The Neumann gap of a polyomino of 24 squares

· · · · · A B · ·
· · · · · C D E ·
· · · · · · F G ·
· · · H I J K · ·
· · · L M N O P Q
R S T U V · · W ·
X · · · · · · · ·

With ∂ψ/∂n = 0 on the boundary of these 24 unit squares, the continuum −∇² has λ₁ = 0. Bound λ₂. Does the Payne–Weinberger bound for convex regions survive?

Bounds are rounded outwards (lower ones down, upper ones up). Widths and ratios come from the printed bounds.

Let m be the mean of ψ on a square. Over adjacent pairs, Σ(m − m′)² ≤ ∫|∇ψ|², and the variance within the squares is at most ∫|∇ψ|²/π². Adding the variances between and within them gives 1/λ₂ ≤ 1/a + 1/π², where a is the gap of the squares' graph Laplacian.

Dropping AC, EG, HL, IM, JN and UV leaves a tree. Join every pair of squares by its path. By Cauchy–Schwarz, 24/a is at most the largest total length of the paths through one link.

link | smaller side | sizes | each side's summed distances to it | total length
NO | LMNRSTUVX | 9, 15 | 30, 40 | 9×15 + 15×30 + 9×40 = 945
KO | ABCDEFGHIJK | 11, 13 | 24, 44 | 11×13 + 13×24 + 11×44 = 939
MN | LMRSTUVX | 8, 16 | 22, 55 | 8×16 + 16×22 + 8×55 = 920
LM | LRSTUX | 6, 18 | 15, 72 | 6×18 + 18×15 + 6×72 = 810
FK | ABCDEFG | 7, 17 | 11, 63 | 7×17 + 17×11 + 7×63 = 747
LU | RSTUX | 5, 19 | 10, 90 | 5×19 + 19×10 + 5×90 = 735
TU | RSTX | 4, 20 | 6, 109 | 4×20 + 20×6 + 4×109 = 636
DF | ABCDE | 5, 19 | 5, 81 | 5×19 + 19×5 + 5×81 = 595
ST | RSX | 3, 21 | 3, 129 | 3×21 + 21×3 + 3×129 = 513
RS | RX | 2, 22 | 1, 150 | 2×22 + 22×1 + 2×150 = 366
JK | HIJ | 3, 21 | 3, 75 | 3×21 + 21×3 + 3×75 = 351
OP | PQW | 3, 21 | 2, 74 | 3×21 + 21×2 + 3×74 = 327
BD | AB | 2, 22 | 1, 102 | 2×22 + 22×1 + 2×102 = 270
IJ | HI | 2, 22 | 1, 96 | 2×22 + 22×1 + 2×96 = 258
RX | X | 1, 23 | 0, 172 | 23 + 172 = 195
AB | A | 1, 23 | 0, 124 | 23 + 124 = 147
HI | H | 1, 23 | 0, 118 | 23 + 118 = 141
CD | C | 1, 23 | 0, 104 | 23 + 104 = 127
DE | E | 1, 23 | 0, 104 | 23 + 104 = 127
PQ | Q | 1, 23 | 0, 96 | 23 + 96 = 119
PW | W | 1, 23 | 0, 96 | 23 + 96 = 119
MV | V | 1, 23 | 0, 92 | 23 + 92 = 115
FG | G | 1, 23 | 0, 90 | 23 + 90 = 113

So a ≥ 8/315 and λ₂ ≥ 0.0253. The full Laplacian has the diagonal (2, 2, 2, 4, 2, 3, 2, 2, 3, 3, 3, 3, 4, 3, 3, 3, 1, 2, 2, 2, 3, 2, 1, 1). With 0.063 taken off it, the pivots are 1.94, 1.42, 1.23, 1.73, 1.36, 2.11, 0.236, 1.94, 2.42, 2.52, 0.127, 2.24, 2.42, −0.227, 130, 2.93, 0.596, 1.94, 1.42, 1.23, 1.60, 0.717, 0.377, 0.00021. Only N's is negative, so a > 0.063 and λ₂ ≥ 0.0626. From above, try a bilinear ψ with these corner values:

  ·   ·   ·   ·   · −13 −13 −13   ·   ·
  ·   ·   ·   ·   · −13 −13 −12 −11   ·
  ·   ·   ·   ·   · −13 −11 −10 −11   ·
  ·   ·   ·   4   3   1  −5  −8 −10   ·
  ·   ·   ·   5   4   1  −2  −4  −4  −4
 20  19  15   9   6   3  −1  −4  −4  −4
 21  20  15  11   7   6   ·  −4  −4   ·
 21  21   ·   ·   ·   ·   ·   ·   ·   ·

Summed from A to X, ∫|∇ψ|² = (0 + 4 + 16 + 30 + 10 + 118 + 28 + 12 + 40 + 144 + 112 + 82 + 78 + 88 + 40 + 0 + 0 + 12 + 124 + 160 + 88 + 52 + 0 + 4)/6 = 207, ∫ψ² = (6084 + 5854 + 5632 + 4776 + 4360 + 2656 + 3436 + 582 + 202 + 126 + 868 + 1336 + 480 + 46 + 292 + 576 + 576 + 14406 + 10774 + 5704 + 2494 + 1114 + 576 + 15502)/36 = 2457 and ∫ψ = 1/2. Without its mean, ψ gives λ₂ ≤ 0.0843. On triangles of diameter h, Crouzeix–Raviart elements with Liu's correction, and conforming linear ones, give these lower and upper bounds:

h | edges | lower | upper | width/upper | time
1 | 163 | 0.0688 | 0.0839 | 18% | 10 ms
1/2 | 614 | 0.0727 | 0.0788 | 7.7% | 30 ms
1/4 | 2380 | 0.0744 | 0.0769 | 3.3% | 50 ms
1/8 | 9368 | 0.07513 | 0.07607 | 1.2% | 0.4 s (also bounding λ₃ to λ₆)

The farthest corners are 8 apart across and 6 in height. For a convex region, Payne and Weinberger would give λ₂ ≥ π²/100 ≥ 0.0986. Here that is false: it is 1.30 times the upper bound 0.07607, and the bilinear trial state already refutes it.